Building a superpotential for a Coulomb, logarithmic and linear potential for strangeonium, one function at a time

In the continuum in three dimensions, H = −2∇² + V(r), in GeV and GeV⁻¹, for two quarks of mass 0.5, with V(r) = −0.25/r + 0.2 ln r + 0.1r. Bound the lowest level E with ℓ = 0 and with ℓ = 1 by factorizing H. Errors are relative to the kinetic energy.

Bounds are rounded outwards (lower ones down, upper ones up). Errors come from the printed numbers, unless stated otherwise.

For ℓ = 0 and any φ(r), let A = d/dr − 1/r + φ. On reduced radial functions H = 2A†A + L, where L = V + 2(φ′ + 2φ/r − φ²), so E ≥ inf L (Barta), as A†A ≥ 0. If the solution of Au = 0 has a finite norm and energy, it gives the upper bound ⟨L⟩. Maximizing inf L is a convex problem. Of 32 candidate terms, each step adds the one that does best and can be rounded and proved in interval arithmetic, with near ties going to the shorter formula. A few of the others, picked by rank, are compared with it, using unrounded and uncertified optima. The tables give each step's bounds, L at a few radii, and the time to round and prove the lower bound. Errors are measured from the middle of the node count's interval.

1. Alone, √(1 + r) leaves an error of 14%. Using a constant instead would make it 3.4 times as large, and using 1/(10 + r) instead would make it 4.7 times as large. With φ = 0.2√(1 + r), L = −0.25/r − 0.08 + 0.02r + 0.8√(1 + r)/r + 0.2 ln r + 0.2/√(1 + r) ≥ 0.748, tightest at r ≈ 3.4. Here u = r exp(−2(1 + r)^(3/2)/15).
2. Adding e^(−0.2r) removes 94% of the error. That gain would be 93% as large with 1/(5 + r), 85% with r e^(−0.01r²) and under 1% with 1/r. With φ = 0.2175√(1 + r) − 0.117e^(−0.2r), L = −0.25/r − 0.0946125 + 0.0053875r + 0.87√(1 + r)/r + 0.2 ln r + 0.10179√(1 + r)e^(−0.2r) + 0.2175/√(1 + r) − 0.468e^(−0.2r)/r + 0.0468e^(−0.2r) − 0.027378e^(−0.4r) ≥ 0.7891, tightest at r ≈ 1.9 and 6.6. Here u = r exp(−0.145(1 + r)^(3/2) − 0.585e^(−0.2r)).
3. Adding 1/(1 + r) removes 87% of the error. That gain would be 95% as large with r/(4 + r²), 69% with √r and under 1% with 1/r. With φ = 0.2167√(1 + r) − 0.0936e^(−0.2r) − 0.0525/(1 + r), φ′ = 0.10835/√(1 + r) + 0.01872e^(−0.2r) + 0.0525/(1 + r)² and L ≥ 0.79144, tightest at r ≈ 4.1.
4. Adding r/(100 + r²) removes 84% of the error. That gain would be 99.6% as large with r e^(−0.01r²). With φ = 0.2236√(1 + r) − 0.1036e^(−0.2r) − 0.04913/(1 + r) − 0.3266r/(100 + r²), φ′ = 0.1118/√(1 + r) + 0.02072e^(−0.2r) + 0.04913/(1 + r)² + 0.3266(10 + r)(r − 10)/(100 + r²)² and L ≥ 0.791723, tightest at r ≈ 1.9 and 4.5.
5. Adding √(5 + r) removes 46% of the error. That gain would be 81% as large with r e^(−0.01r²). With φ = 0.17√(1 + r) − 0.156e^(−0.2r) − 0.05972/(1 + r) − 0.6075r/(100 + r²) + 0.0517404√(5 + r), φ′ = 0.085/√(1 + r) + 0.0312e^(−0.2r) + 0.05972/(1 + r)² + 0.6075(10 + r)(r − 10)/(100 + r²)² + 0.0258702/√(5 + r) and L ≥ 0.791748, tightest at r ≈ 0.53, 2.0, 4.0 and 7.9.

A validated node count gives 0.791777479 < E < 0.791777480, with a kinetic energy near 0.321.
step | lower | error | upper | error | L(0.5) | L(1.8) | L(3.2) | L(5.1) | L(9) | time
1 | 0.748 | 14% | 0.7951 | 1.0% | 1.414 | 0.798 | 0.748 | 0.767 | 0.856 | 10 ms
2 | 0.7891 | 0.83% | 0.791801 | 0.0073% | 0.8639 | 0.7893 | 0.7904 | 0.7900 | 0.7916 | 30 ms
3 | 0.79144 | 0.11% | 0.7917789 | 0.00044% | 0.79206 | 0.79151 | 0.79152 | 0.79164 | 0.79955 | 60 ms
4 | 0.791723 | 0.017% | 0.791777508 | 8.9×10⁻⁶% | 0.791986 | 0.791723 | 0.791737 | 0.791732 | 0.792470 | 0.1 s
5 | 0.791748 | 0.0092% | 0.791777491 | 3.6×10⁻⁶% | 0.791760 | 0.791751 | 0.791753 | 0.791759 | 0.791787 | 0.2 s

Refitting without one term multiplies the final unrounded error by 2.2 (√(1 + r)), 8.7 (e^(−0.2r)), 21 (1/(1 + r)), 5.0 (r/(100 + r²)) and 1.9 (√(5 + r)). At step 5 the dual optimum (uncertified), the lowest-energy distribution that these terms can't rule out, puts probabilities 0.029, 0.387, 0.518 and 0.066 at r ≈ 0.538, 1.92, 4.21 and 7.67. Its ⟨r⟩ ≈ 3.45 and ⟨V⟩ ≈ 0.470 compare with the true 3.45 and 0.471.

For ℓ = 1, L = V + 2(φ′ + 4φ/r − φ²).

1. Alone, √(1 + r) leaves an error of 9.0%. Using a constant instead would make it 3.1 times as large, and using 1/(20 + r) instead would make it 4.1 times as large. With φ = 0.18√(1 + r), L = −0.25/r − 0.0648 + 0.0352r + 1.44√(1 + r)/r + 0.2 ln r + 0.18/√(1 + r) ≥ 1.161, tightest at r ≈ 5.2. Here u = r² exp(−0.12(1 + r)^(3/2)).
2. Adding 1/(10 + r) removes 99.6% of the error. That gain would be 98% as large with e^(−0.1r). With φ = 0.2206√(1 + r) − 1.755/(10 + r), L = −0.25/r − 0.09732872 + 0.00267128r + 1.7648√(1 + r)/r + 0.2 ln r + 0.2206/√(1 + r) + 1.548612√(1 + r)/(10 + r) − 14.04/(r(10 + r)) − 2.65005/(10 + r)² ≥ 1.19641, tightest at r ≈ 3.6 and 7.3. Here u = r² (10 + r)^(1.755) exp(−1103(1 + r)^(3/2)/7500).
3. Adding e^(−r) removes 73% of the error. That gain would be 63% as large with r/√(1 + r²). With φ = 0.22056√(1 + r) − 1.7548/(10 + r) − 0.0054e^(−r), φ′ = 0.11028/√(1 + r) + 1.7548/(10 + r)² + 0.0054e^(−r) and L ≥ 1.196508, tightest at r ≈ 3.1 and 6.5.

A validated node count gives 1.196543507 < E < 1.196543509, with a kinetic energy near 0.394.
step | lower | error | upper | error | L(1) | L(3.4) | L(5.2) | L(7.3) | L(10) | time
1 | 1.161 | 9.0% | 1.1991 | 0.65% | 1.884 | 1.200 | 1.162 | 1.186 | 1.255 | 10 ms
2 | 1.19641 | 0.034% | 1.19654365 | 0.000036% | 1.2080 | 1.19643 | 1.19646 | 1.19642 | 1.19672 | 40 ms
3 | 1.196508 | 0.0090% | 1.196543531 | 5.8×10⁻⁶% | 1.196935 | 1.196511 | 1.196521 | 1.196523 | 1.196921 | 70 ms

At step 2 the dual optimum (uncertified), the lowest-energy distribution that these terms can't rule out, puts probabilities 0.52 and 0.48 at r ≈ 3.43 and 7.43. Its ⟨r⟩ ≈ 5.35 and ⟨V⟩ ≈ 0.802 compare with the true 5.35 and 0.802.

These factorizations alone put the excitation energy between 0.404730 and 0.404796.